Ground-state phase diagram of the Ising model on the stretched triangular lattice

The infinite stretched triangular lattice consists of the integer points (x, y) with x + y even, with metric R² = x² + 5y². Each site has a spin σ = ±1, and H = Σ J σᵢσⱼ, counting each pair once, with couplings labelled by symmetry class.

class | R² | example | pairs per site
1 | 4 | (0,0) to (2,0) | 1
2 | 6 | (0,0) to (1,1) | 2
4 | 16 | (0,0) to (4,0) | 1
7 | 30 | (0,0) to (5,1) | 2

Bound the ground-state energy per site, E₀, for all real J₁, J₂, J₄ and J₇.

With spatial averages C = ⟨σᵢσⱼ⟩, the energy per site is E = J₁C₁ + 2J₂C₂ + J₄C₄ + 2J₇C₇. An inequality that holds in every state of a small cluster can be averaged over all the cluster's symmetry images. That makes it a linear constraint on these moments in any configuration, periodic or not. Below, a, b, c, … are the values on a cluster's sites, in order, and brackets give the classes of their pairs.

On the straight row a (−2,0), b (0,0), c (2,0) [ab, bc in class 1; ac in 4], ⟨(a−b+c)²⟩ = 3 − 4C₁ + 2C₄ ≥ 1, as the sum is odd, so L₁ = 1 − 2C₁ + C₄ ≥ 0.
On the triangle a (−4,0), b (0,0), c (1,1) [bc in 2; ab in 4; ac in 7], (a−b+c)² ≥ 1 gives L₂ = 1 − C₂ − C₄ + C₇ ≥ 0.
On the sites of L₂, (a+b−c)² ≥ 1 gives L₃ = 1 − C₂ + C₄ − C₇ ≥ 0.
On the sites of L₂, (b+c−a)² ≥ 1 gives L₄ = 1 + C₂ − C₄ − C₇ ≥ 0.
On the sites of L₂, (a+b+c)² ≥ 1 gives L₅ = 1 + C₂ + C₄ + C₇ ≥ 0.
On (0,0), (2,0), (1,1) [ab in 1; ac, bc in 2], (a+b−c)² ≥ 1 gives L₆ = 1 + C₁ − 2C₂ ≥ 0.
On the sites of L₆, (a+b+c)² ≥ 1 gives L₇ = 1 + C₁ + 2C₂ ≥ 0.
On the sites of L₁, (a+b+c)² ≥ 1 gives L₈ = 1 + 2C₁ + C₄ ≥ 0.
On (0,0), (2,0), (−3,1) [ab in 1; ac in a further class 3, with R² = 14; bc in 7], (a+b+c)² ≥ 1 gives 1 + C₁ + C₇ + C₃ ≥ 0. On a (−2,0), b (0,0), c (2,0), d (−1,1), e (1,1) [ab, bc, de in 1; ad, bd, be, ce in 2; ae, cd in 3; ac in 4], ⟨(a+b+c−d−e)²⟩ = 5 + 6C₁ − 8C₂ + 2C₄ − 4C₃ ≥ 1, so 2 + 3C₁ − 4C₂ + C₄ − 2C₃ ≥ 0. Adding these two with weights 2 and 1 cancels C₃ and leaves L₉ = 4 + 5C₁ − 4C₂ + C₄ + 2C₇ ≥ 0.
On (0,0), (2,0), (−3,1) [ab in 1; ac in 3; bc in 7], (a+b−c)² ≥ 1 gives 1 + C₁ − C₇ − C₃ ≥ 0. On a (−2,0), b (0,0), c (2,0), d (−1,1), e (1,1) [ab, bc, de in 1; ad, bd, be, ce in 2; ae, cd in 3; ac in 4], ⟨(a+b+c+d+e)²⟩ = 5 + 6C₁ + 8C₂ + 2C₄ + 4C₃ ≥ 1, so 2 + 3C₁ + 4C₂ + C₄ + 2C₃ ≥ 0. Adding these two with weights 2 and 1 cancels C₃ and leaves L₁₀ = 4 + 5C₁ + 4C₂ + C₄ − 2C₇ ≥ 0.

These enclose a polytope with 9 vertices. As E is linear, its least value at a vertex bounds E₀ from below.

vertex | k with Lₖ = 0 | C₁ | C₂ | C₄ | C₇ | E
I | 1, 2, 3, 4, 6 | 1 | 1 | 1 | 1 | J₁ + 2J₂ + J₄ + 2J₇
II | 1, 2, 4, 5, 7 | 1 | −1 | 1 | −1 | J₁ − 2J₂ + J₄ − 2J₇
III | 2, 4, 6, 7, 8, 9, 10 | −1 | 0 | 1 | 0 | J₄ − J₁
IV | 1, 3, 5, 6, 8, 9 | 0 | 1/2 | −1 | −1/2 | J₂ − J₄ − J₇
V | 1, 3, 5, 7, 8, 10 | 0 | −1/2 | −1 | 1/2 | J₇ − J₂ − J₄
VI | 1, 3, 4, 7, 10 | 1/5 | −3/5 | −3/5 | 1 | (J₁ − 6J₂ − 3J₄ + 10J₇)/5
VII | 3, 4, 6, 8, 10 | −3/5 | 1/5 | 1/5 | 1 | (2J₂ + J₄ + 10J₇ − 3J₁)/5
VIII | 1, 2, 5, 6, 9 | 1/5 | 3/5 | −3/5 | −1 | (J₁ + 6J₂ − 3J₄ − 10J₇)/5
IX | 2, 5, 7, 8, 9 | −3/5 | −1/5 | 1/5 | −1 | (J₄ − 3J₁ − 2J₂ − 10J₇)/5

Periodic structures realize these:
I: σ = +1 everywhere.
II: σ = −1 only where x ≡ 0 mod 2 (2-site cell).
III: σ = −1 only where x − y ≡ 0 mod 4 (2-site cell).
IV: σ = −1 only where x − y ≡ 0, 2 mod 8 (4-site cell).
V: σ = −1 only where 3x − y ≡ 0, 2 mod 8 (4-site cell).
VI: σ = −1 only where x ≡ 0, 2 mod 5 (5-site cell).
VII: σ = +1 only where x ≡ 0, 1 mod 5 (5-site cell).
VIII: σ = −1 only where x ≡ 0, 1, 2, 3, 4 mod 10 (10-site cell).
IX: σ = −1 only where x ≡ 0, 1, 3, 4, 7 mod 10 (10-site cell).

As all 9 are realized, the bound is always exact. A realized vertex is a ground state wherever no adjacent vertex (in brackets) is lower, for example:
VII: 2J₁ + 2J₂ + J₄ ≥ 0 (I), 2J₄ ≥ J₁ + J₂ + 5J₇ (III), J₁ + J₂ ≥ 2J₄ + 5J₇ (IV), 3J₁ ≥ 7J₂ + 6J₄ + 5J₇ (V), J₁ ≥ 2J₂ + J₄ (VI).
VIII: J₁ + J₂ + 2J₄ + 5J₇ ≥ 0 (I), J₁ + 2J₄ ≥ 4J₂ (II), 4J₄ + 5J₇ ≥ 3J₁ + 3J₂ (III), 5J₇ ≥ J₁ + J₂ + 2J₄ (IV), J₄ ≥ J₁ + 2J₂ (IX).
IX: 2J₁ + J₄ ≥ 2J₂ (II), J₂ + 2J₄ + 5J₇ ≥ J₁ (III), 3J₁ + 7J₂ + 5J₇ ≥ 6J₄ (IV), J₁ + 5J₇ ≥ J₂ + 2J₄ (V), J₁ + 2J₂ ≥ J₄ (VIII).

The last table starts from the box in which each moment has its own range, and admits the Lₖ by cluster size. It counts the region's vertices and those that a structure realizes. The searches whose results were kept took 0.4 s.

inequalities | vertices | realized | relative volume
none | 16 | 2 | 9.09
up to 3 sites | 11 | 9 | 1.01
up to 5 sites | 9 | 9 | 1.00